A sum of squares for two coupled anharmonic coordinates

(a) A particle in two dimensions has H = −∇² + V with V = x²y²/4 + y⁴/2 + x²/2 (ħ²/2m = 1). E₀ is its lowest energy. Enclose E₀ between a sum of squares and a Gaussian.
(b) As in (a), with V = x²y²/4 + 2y⁴ + x²/2.

Bounds are rounded outwards (lower ones down, upper ones up). Gaps and percentages come from the rounded numbers as printed.

(a) For any real vector field W, H = ΣAᵢ†Aᵢ + U with Aᵢ = ∂ᵢ + Wᵢ and U = V + div W − |W|². So E₀ ≥ min U.

W = (7x/10, 7y/10) has div W = 7/5 and |W|² = 49x²/100 + 49y²/100, so
  U = x²y²/4 + y⁴/2 + x²/100 − 49y²/100 + 7/5
    = (1/2)(y² − 27/50)² + x²y²/4 + x²/100 + y²/20 + 6271/5000
and E₀ ≥ 6271/5000 > 1.254.

Upper bound. Let ψ² be Gaussian with variances (α, β) and mean 0, so that its kinetic energy is 1/(4α) + 1/(4β). Here ⟨V⟩ = αβ/4 + 3β²/2 + α/2. With α = 3/5 and β = 2/5, E₀ ≤ (5/12 + 5/8) + (3/50 + 6/25 + 3/10) = 197/120 < 1.642.

So 1.254 ≤ E₀ ≤ 1.642, a gap of 24% of the zero-point energy. Numerically (uncertified) E₀ ≈ 1.6217. On the same scale the lower bound misses it by 23%, and the upper by 1.3%.

(b) W = (7x/10, 7y/10) has div W = 7/5 and |W|² = 49x²/100 + 49y²/100, so
  U = x²y²/4 + 2y⁴ + x²/100 − 49y²/100 + 7/5
    = 2(y² − 37/200)² + x²y²/4 + x²/100 + y²/4 + 26631/20000
and E₀ ≥ 26631/20000 > 1.331.

W = (7x/10, 13y/10) has div W = 2 and |W|² = 49x²/100 + 169y²/100, so
  U = x²y²/4 + 2y⁴ + x²/100 − 169y²/100 + 2
    = 2(y² − 17/40)² + x²y²/4 + x²/100 + y²/100 + 1311/800
and E₀ ≥ 1311/800 > 1.638.

Upper bound. Here ⟨V⟩ = αβ/4 + 6β² + α/2. With α = 3/4 and β = 1/4, E₀ ≤ (1/3 + 1) + (3/64 + 3/8 + 3/8) = 409/192 < 2.131.

So 1.638 ≤ E₀ ≤ 2.131, a gap of 24% of the zero-point energy. Numerically (uncertified) E₀ ≈ 2.0911. On the same scale the lower bounds 1.331 and 1.638 miss it by 36% and 22%, and the upper by 1.9%.